Free energy of the spin-½ XYZ model on the CdSO₄ net with two types of bond at T = 10

The infinite CdSO₄ net has sites A and B in each cell (x,y,z). With a bare letter meaning cell 0, the bonds of type 1 are the translates of A–B and A–B(0,0,−1); those of type 2 are the translates of A–A(0,1,0) and B–B(1,0,0). Each site has Pauli matrices X, Y, Z, and H is the sum of −XᵢXⱼ − 2 YᵢYⱼ − 3 ZᵢZⱼ over bonds of type 1 and −2 XᵢXⱼ − 4 YᵢYⱼ − 6 ZᵢZⱼ over bonds of type 2. Bound f = −T ln tr e^(−H/T) per site.

Bounds are rounded outwards (lower ones down, upper ones up). Gaps and their scale Δ come from the printed numbers, and Δ is rounded up.

Cover the lattice with copies of a tile of N sites. The product of their Gibbs states gives Nf ≤ −T ln tr e^(−H_tile/T) + ⟨cut bonds⟩ (Gibbs–Bogoliubov). For a lower bound, put bonds related by H's symmetries in one class, and divide each coupling in the tile by the share of its class that the tiles keep. H is then the mean of that tiling's symmetric images, and as f is concave in H, Nf is at least the scaled tile's free energy.

The tile 1 = A, 2 = B has these levels.
even number of ↓: on ↑↑, ↓↓, [−3, 1; 1, −3] gives −4, −2
odd number of ↓: on ↑↓, ↓↑, [3, −3; −3, 3] gives 0, 6
The trace is e^(2/5) + e^(1/5) + 1 + e^(−3/5) ≈ 4.26204, and the cut bonds average zero, so f ≤ −7.2487. It lacks a class of bond, and so gives no lower bound.

The tile 1 = B(−1,0,0), 2 = A, 3 = B, 4 = A(0,1,0), repeated by (2,0,0), (1,1,0) and (0,0,1), has these levels.
even number of ↓: the characteristic polynomial has the factor E³ − 476E − 3120, and the levels are −17.148, −3 − √145, 3 − 3√17, −7.409, 0, −3 + √145, 3 + 3√17, 24.557
odd number of ↓: −2 − 2√17, 2 − 4√5, 1 − √41, −1 − √17, −1 + √17, −2 + 2√17, 1 + √41, 2 + 4√5
With them unrounded, the trace is e^(1.71) + e^(1.50) + e^(1.02) + e^(0.94) + e^(0.74) + … ≈ 26.665, so f ≤ −8.2083. Scaling 1–3, 2–4 by 2 and 2–3 by 4 makes the trace e^(3.92) + e^(3.63) + e^(2.59) + e^(1.75) + e^(1.48) + … ≈ 125.786, so f ≥ −12.0865.

These are the bounds from the tiles found to keep the most squared coupling, with times that leave out that search.
N | bonds kept | f ≥ | f ≤ | time
2 | 1 of 4 | – | −7.2487 | <0.01 s
4 | 3 of 8 | −12.0865 | −8.2083 | <0.01 s
6 | 5 of 12 | −11.7496 | −8.4968 | 0.01 s
8 | 7 of 16 | −11.8470 | −8.6489 | 0.04 s
10 | 9 of 20 | −11.9647 | −8.7401 | 0.5 s

Now order the sites by z, then y, then x, then letter. Give each a shield, a few earlier sites, and let h be its bonds to earlier sites. By strong subadditivity, f is at least the mean over sites of ⟨h⟩ − T[S(site and shield) − S(shield)]. Each term alone is at least −T ln λmax(R), where R is e^(−h/T) traced over the site.
A has the earlier neighbours A(0,−1,0), B(0,0,−1), and R has eigenvalues 2.118, 2.461, 2.907, 3.1741. Its shield then grows by B(−1,0,0), B(0,1,−1), B(0,2,−1).
B has the earlier neighbours A, B(−1,0,0), and R has eigenvalues 2.118, 2.461, 2.907, 3.1741. Its shield then grows by A(1,−1,0), B(0,−1,0), B(1,0,−1).
So −5 ln(3.1741 × 3.1741) gives f ≥ −11.56. The Markov entropy decomposition instead minimizes that mean over density matrices that agree wherever their images under H's symmetries overlap, with shields grown to k sites. Its gap to the best tiling's f ≤ −8.7401 is given relative to Δ = 3.24, the most that the best lower bound lets f lie below −T ln 2.
k | unknown averages | f ≥ | gap/Δ | time
2 | 9 | −10.8329 | 65% | 0.09 s
3 | 63 | −10.3449 | 50% | 0.2 s
4 | 240 | −10.2432 | 46% | 0.7 s
5 | 1011 | −10.1642 | 44% | 9 s

These are some uncertified averages in the density matrices that attain those bounds, with a dash where none of them holds the sites.
average | k = 2 | k = 3 | k = 5
⟨XX⟩ on A, B | −0.006 | 0.003 | 0.010
⟨YY⟩ on A, B | 0.143 | 0.100 | 0.107
⟨ZZ⟩ on A, B | 0.642 | 0.597 | 0.545
⟨XX⟩ on A, A(0,1,0) | −0.023 | −0.025 | −0.023
⟨YY⟩ on A, A(0,1,0) | 0.176 | 0.222 | 0.188
⟨ZZ⟩ on A, A(0,1,0) | 0.651 | 0.633 | 0.648
⟨ZZ⟩ on A, B(−1,0,0) | 0.899 | 0.609 | 0.564
⟨ZZ⟩ on A(0,−1,0), B(−1,0,0) | – | 0.625 | 0.565
⟨ZZ⟩ on B(0,0,−1), B(−1,0,0) | – | 0.926 | 0.554

With translations as the only lattice symmetry, k = 4 gives −10.2621. For comparison, the high-temperature series −T ln 2 − 35T⁻¹ + 54T⁻² + (4067/6)T⁻³ is no bound. It is set beside the bounds on f here.
T | k = 4 ≥ | tiles ≤ | series
40 | −28.578 | −28.275 | −28.557
20 | −15.540 | −14.896 | −15.393
10 | −10.244 | −8.740 | −9.214
5 | −9.194 | −6.282 | −2.883
5/2 | −9.206 | −5.556 | 36.288